A sum of squares for a Heisenberg magnet on a graph of six sites and ten bonds

Site i has spin sᵢ and spin vector Sᵢ (ħ = 1). Enclose the lowest eigenvalue E₀ of
  (a) H = 2S₁·S₂ + S₁·S₃ + 2S₂·S₃ + S₂·S₄ + S₂·S₅ + 2S₃·S₄ + 2S₃·S₅ + S₃·S₆ + S₄·S₅ + 2S₅·S₆, with all spins 1/2
  (b) H = 3S₁·S₂ + S₁·S₃ + S₂·S₃ + 2S₂·S₄ + 2S₂·S₅ + 2S₃·S₄ + S₃·S₅ + S₃·S₆ + 2S₄·S₅ + 3S₅·S₆, with all spins 1/2

Bounds are rounded outwards (lower ones down, upper ones up). Percentages come from the rounded numbers as printed.

(a) The aim is to write the energy as a constant plus squares A†A, whose means cannot be negative. Write [i j] for 4Sᵢ·Sⱼ. For spins ½, [i j]² = 3 − 2[i j] and [i j][j k] + [j k][i j] = 2[i k]. H is unchanged by the site permutation (1 6)(2 5). Average the ground state over the group that this generates, and write ≃ between operators that then have equal means. Let K = 4H ≃ 4[1 2] + 2[1 3] + 4[2 3] + 2[2 4] + [2 5] + 2[3 4], and take
  A₁ = 10 + 3[1 2] + 3[2 3] + 3[2 4] + [2 5]
    A₁² = 184 + 42[1 2] + 42[2 3] + 42[2 4] + 18[2 5] + 18[1 3] + 18[1 4] + 6[1 5] + 18[3 4] + 6[3 5] + 6[4 5] ≃ 184 + 42[1 2] + 48[2 3] + 48[2 4] + 18[2 5] + 18[1 3] + 18[1 4] + 6[1 5] + 18[3 4]
  A₂ = 3 + [1 3] + [2 3] + [3 4]
    A₂² = 18 + 4[1 3] + 4[2 3] + 4[3 4] + 2[1 2] + 2[1 4] + 2[2 4]
  A₃ = 3 − 2[4 5] − 2[4 6] + [5 6]
    A₃² = 36 − 24[4 5] − 24[4 6] + 12[5 6] ≃ 36 − 24[2 4] − 24[1 4] + 12[1 2]
Let W = A₁² + 3A₂² + A₃², and compare it with the energy term by term:
operator | coefficient in W | in 15K
[1 2] | 42 + 3·2 + 12 = 60 | 60
[1 3] | 18 + 3·4 = 30 | 30
[2 3] | 48 + 3·4 = 60 | 60
[2 4] | 48 + 3·2 − 24 = 30 | 30
[2 5] | 18 | 15
[3 4] | 18 + 3·4 = 30 | 30
[1 4] | 18 + 3·2 − 24 = 0 | 0
[1 5] | 6 | 0
1 | 184 + 3·18 + 36 = 274 | 0
So 15K ≃ W − 274 − 3[2 5] − 6[1 5]. As ⟨W⟩ ≥ 0 and each bracket is −3 or 1, 4E₀ ≥ (−274 − 3 − 6)/15 = −283/15 ≥ −18.8667.

For an upper bound, take 5a − b, where a = (1,2)(3,4)(5,6), b = (1,6)(2,5)(3,4) are products of singlets (↑↓ − ↓↑)/√2. Between two of them, Sᵢ·Sⱼ is −3/4 or 3/4 times the overlap if their bonds link i to j in an odd or even number of steps, and otherwise 0. So
  ⟨a|H|a⟩ = (3/4)(−2 − 2 − 2) = −9/2
  ⟨a|b⟩ = −1/2, ⟨a|H|b⟩ = (−3/8)(−2 − 1 − 2 − 2) = 21/8
  ⟨b|H|b⟩ = (3/4)(−1 − 2) = −9/4
and ⟨H⟩ = [25·(−9/2) − 10·(21/8) − 9/4]/[25 − 10·(−1/2) + 1] = −141/31 ≤ −4.5483.

Hence −4.7167 ≤ E₀ ≤ −4.5483, a gap of 3.7% of the trial energy's depth below the spectrum's mean (at 0). Numerically (uncertified) E₀ ≈ −4.5528, so the lower bound has 97% of the slack.

(b) Average as before. Let K = 4H ≃ 6[1 2] + 2[1 3] + 2[2 3] + 4[2 4] + 2[2 5] + 2[3 4], and take
  A₁ = 10 + 3[1 2] − 2[1 3] − 5[1 4] − 4[1 5] − 2[1 6]
    A₁² = 274 + 42[1 2] − 48[1 3] − 150[1 4] − 112[1 5] − 48[1 6] − 12[2 3] − 30[2 4] − 24[2 5] − 12[2 6] + 20[3 4] + 16[3 5] + 8[3 6] + 40[4 5] + 20[4 6] + 16[5 6] ≃ 274 + 58[1 2] − 40[1 3] − 130[1 4] − 124[1 5] − 48[1 6] + 4[2 3] + 10[2 4] − 24[2 5] + 20[3 4]
  A₂ = 7 + 2[1 2] + [2 4] + [2 5]
    A₂² = 67 + 20[1 2] + 12[2 4] + 12[2 5] + 4[1 4] + 4[1 5] + 2[4 5] ≃ 67 + 20[1 2] + 14[2 4] + 12[2 5] + 4[1 4] + 4[1 5]
  A₃ = 5 + 3[1 5] + 3[2 5] + 4[3 5] + 3[4 5] + 2[5 6]
    A₃² = 166 + 12[1 5] + 12[2 5] + 8[3 5] + 12[4 5] + 12[5 6] + 18[1 2] + 24[1 3] + 18[1 4] + 12[1 6] + 24[2 3] + 18[2 4] + 12[2 6] + 24[3 4] + 16[3 6] + 12[4 6] ≃ 166 + 24[1 5] + 12[2 5] + 32[2 3] + 30[2 4] + 30[1 2] + 40[1 3] + 30[1 4] + 12[1 6] + 24[3 4]
Let W = A₁² + 8A₂² + 4A₃²:
operator | in W | in 60K
[1 2] | 58 + 8·20 + 4·30 = 338 | 360
[1 3] | −40 + 4·40 = 120 | 120
[2 3] | 4 + 4·32 = 132 | 120
[2 4] | 10 + 8·14 + 4·30 = 242 | 240
[2 5] | −24 + 8·12 + 4·12 = 120 | 120
[3 4] | 20 + 4·24 = 116 | 120
[1 4] | −130 + 8·4 + 4·30 = 22 | 0
[1 5] | −124 + 8·4 + 4·24 = 4 | 0
[1 6] | −48 + 4·12 = 0 | 0
1 | 274 + 8·67 + 4·166 = 1474 | 0
So 60K ≃ W − 1474 + 22[1 2] − 12[2 3] − 2[2 4] + 4[3 4] − 22[1 4] − 4[1 5]. Thus 4E₀ ≥ (−1474 − 66 − 12 − 2 − 12 − 22 − 4)/60 = −398/15 ≥ −26.5334.

For an upper bound, take 5a − b + c, where a = (1,2)(3,4)(5,6), b = (1,4)(2,6)(3,5), c = (1,5)(2,3)(4,6). So
  ⟨a|H|a⟩ = (3/4)(−3 − 2 − 3) = −6
  ⟨a|b⟩ = 1/4, ⟨a|H|b⟩ = (3/16)(−3 + 1 − 1 + 2 + 2 − 2 − 1 + 1 + 2 − 3) = −3/8
  ⟨a|c⟩ = −1/4, ⟨a|H|c⟩ = (−3/16)(−3 + 1 − 1 + 2 + 2 − 2 − 1 + 1 + 2 − 3) = 3/8
  ⟨b|H|b⟩ = (3/4)(−1) = −3/4
  ⟨b|c⟩ = −1/4, ⟨b|H|c⟩ = (−3/16)(−3 + 1 − 1 + 2 + 2 − 2 − 1 + 1 + 2 − 3) = 3/8
  ⟨c|H|c⟩ = (3/4)(−1) = −3/4
and ⟨H⟩ = [25·(−6) − 10·(−3/8) + 10·(3/8) − 3/4 − 2·(3/8) − 3/4]/[25 − 10·(1/4) + 10·(−1/4) + 1 − 2·(−1/4) + 1] = −193/30 ≤ −6.4333.

Hence −6.6334 ≤ E₀ ≤ −6.4333, a gap of 3.1% of the trial energy's depth below the spectrum's mean (at 0). Numerically E₀ ≈ −6.4576, so the lower bound has 88% of the slack.